Two qubits, and two modes with transverse coupling

With Pauli matrices X, Y, Z and untruncated oscillators a and b, in units of a's quantum,
H = 0.25(Z₁ + Z₂) + a†a + 2b†b + 0.4(X₁ + X₂)(a + a†) + 0.5X₁(b + b†).
Bound the ground energy E from below, by sums of squares and by constraints on the ground state's moments.

Bounds are rounded outwards (lower ones down, upper ones up). Gaps and percentages come from the printed numbers, unless stated otherwise.

H is real and commutes with Z₁Z₂(−1)^(a†a + b†b). A Ritz state with up to 10 quanta gives E ≤ −0.9356824, which is S ≈ 0.436 below the uncoupled level at −0.500. Dropping the squares A†A with A = 0.4(X₁ + X₂) + a and 2A†A with A = 0.25X₁ + b leaves −0.445 + 0.25(Z₁ + Z₂) − 0.32X₁X₂, so E ≥ −1.0387, a gap of 0.24 S.

Any other squares A†A may be dropped too, if what remains acts on the qubits alone. Letting A combine a, a†, b, b† and qubit operators of the same symmetry gives −0.9514, closing 85% of that gap. Further terms in A, the best pair first, with the runners-up in brackets:
X₁X₂a and X₁X₂a†: −0.9413, 95% closed (in their place, the pair with Z₁a would reach about −0.9436 and that with Z₁Z₂a −0.9440).
Z₁b and Z₁b†: −0.9380, 98% closed (in their place, the pair with iY₁X₂b would reach about −0.9384 and that with X₁X₂b −0.9392).
Y₁Y₂a and Y₁Y₂a†: −0.93665, 99% closed (in their place, the pair with Z₁Z₂a would reach about −0.93680 and that with Z₂a −0.93748).

Pruned and rounded, such a certificate is H = R + Σ Qᵢⱼvᵢ†vⱼ, with Q positive semidefinite and given by its lower triangle:
v = (X₁, iY₁, X₂, iY₂, X₁Z₂, Z₁X₂, a, a†, b, b†),
Q = [0.348; −0.132, 0.122; 0.136, −0.013, 0.232; −0.018, −0.004, −0.131, 0.132; −0.006, 0, 0.052, −0.07, 0.042; 0.047, −0.065, −0.008, 0.001, 0.004, 0.039; 0.358, −0.044, 0.356, −0.049, −0.029, −0.026, 0.962; 0.042, −0.044, 0.044, −0.049, 0.029, 0.026, 0, 0.038; 0.471, −0.03, −0.002, 0, −0.001, −0.017, −0.012, −0.004, 1.991; 0.029, −0.03, 0.002, 0, 0.001, 0.017, 0.004, 0.012, 0, 0.009].
Expanding reproduces H's terms with oscillators, for example:
X₁a: 0.358 + 0.042 = 0.4
X₂a: 0.356 + 0.044 = 0.4
X₁b: 0.471 + 0.029 = 0.5
a†a: 0.962 + 0.038 = 1
b†b: 1.991 + 0.009 = 2
iY₁a: 0.044 − 0.044 = 0
iY₂a: 0.049 − 0.049 = 0
iY₁b: 0.03 − 0.03 = 0
X₂b: −0.002 + 0.002 = 0
X₁Z₂a: −0.029 + 0.029 = 0
What remains is R = −0.962 + 0.002Z₁ − 0.002(X₁X₂ − Z₁Z₂), whose lowest eigenvalue gives E ≥ −0.967. This short version closes 70% of the first gap.

Allowing every A that is linear in the oscillators is the same as minimizing ⟨H⟩ over moments of degree 2 with all ⟨A†A⟩ ≥ 0, and gives −0.93588. An eigenstate also has ⟨[H, O]⟩ = 0, which that optimum violates. Of the most violated cases, these four gain most, with shares from unrounded bounds:
[H, X₁Z₂a] = −0.4Z₂ − 0.4iX₁Y₂ − X₁Z₂a + 0.5iY₁Z₂a − 0.8i(X₁Y₂a² + X₁Y₂a†a) has the mean −0.0026. Imposed alone, it closes 1.9% of what is left.
[H, Z₁X₂a] = −0.4Z₁ − 0.4iY₁X₂ − Z₁X₂a + 0.5iZ₁Y₂a − 0.8i(Y₁X₂a² + Y₁X₂a†a) − i(Y₁X₂ab + Y₁X₂b†a) has the mean 0.0024. Imposed alone, it closes 1.4% of what is left.
[H, X₂a] = −0.4 − 0.4X₁X₂ − X₂a + 0.5iY₂a has the mean 0.0012. Imposed alone, it closes under 1% of what is left.
[H, iY₂a] = −0.4Z₂ − 0.4iX₁Y₂ + 0.5X₂a − iY₂a − 0.8(Z₂a² + Z₂a†a) has the mean 0.0027. Imposed alone, it closes under 1% of what is left.
A ground state has ⟨O†[H, O]⟩ ≥ 0 as well, since O cannot lower its energy. The cases that limit the fourth moments are
O = a²: ⟨0.8(X₁a†²a + X₂a†²a) + 2a†²a²⟩ ≤ 0.
O = ab: ⟨0.5X₁a†b†a + 0.4(X₁a†b†b + X₂a†b†b) + 3a†b†ab⟩ ≤ 0.
O = b²: ⟨X₁b†²b + 4b†²b²⟩ ≤ 0.

In the table O runs over the products whose commutator fits the degree, and ⟨Oᵢ†[H, Oⱼ]⟩ is a positive matrix. A row keeps the bound from a subset of its constraints if that came out higher.
constraints | moments | lower bound | gap/S | time
degree 2: squares | 65 | −0.93588 | 4.5e-4 | 10 ms
and [H, O] | 65 | −0.93580 | 2.7e-4 | 10 ms
and O†[H, O] | 65 | −0.93580 | 2.7e-4 | 40 ms
degree 4: squares alone | 291 | −0.93588 | 4.5e-4 | 0.1 s
and O†[H, O] for O = a², ab, b² | 291 | −0.9356873 | 1.1e-5 | 0.1 s
and [H, O] | 291 | −0.9356850 | 6.0e-6 | 0.2 s
and O†[H, O] | 291 | −0.9356850* | 6.0e-6 | 0.7 s
*Proved, but the solver was too inaccurate to tell whether these constraints give more.
Squares of degree 4 alone gain nothing, as their quartic terms cannot cancel. The solver's residuals are bounded with the ground state's ‖aᵏψ‖ ≤ 0.8ᵏ and ‖bᵏψ‖ ≤ 0.25ᵏ, which follow from taking those powers for O. Maximizing ⟨H⟩ under the last row's constraints gives E ≤ −0.9356753 with no trial state.

With ⟨H⟩ held below the Ritz bound, the sixth row encloses these moments of the equal mixture of ground states:
moment | first row's optimum (uncertified) | proved
⟨Z₁⟩ | −0.578 | [−0.5775, −0.5774]
⟨Z₂⟩ | −0.632 | [−0.6324, −0.6323]
⟨X₁a⟩ | −0.576 | [−0.5755, −0.5754]
⟨X₂a⟩ | −0.570 | [−0.5692, −0.5690]
⟨X₁b⟩ | −0.223 | [−0.2232, −0.2231]
⟨a²⟩ | 0.458 | [0.4578, 0.4579]
⟨a†a⟩ | 0.405 | [0.4044, 0.4045]
⟨b†b⟩ | 0.051 | [0.0505, 0.0506]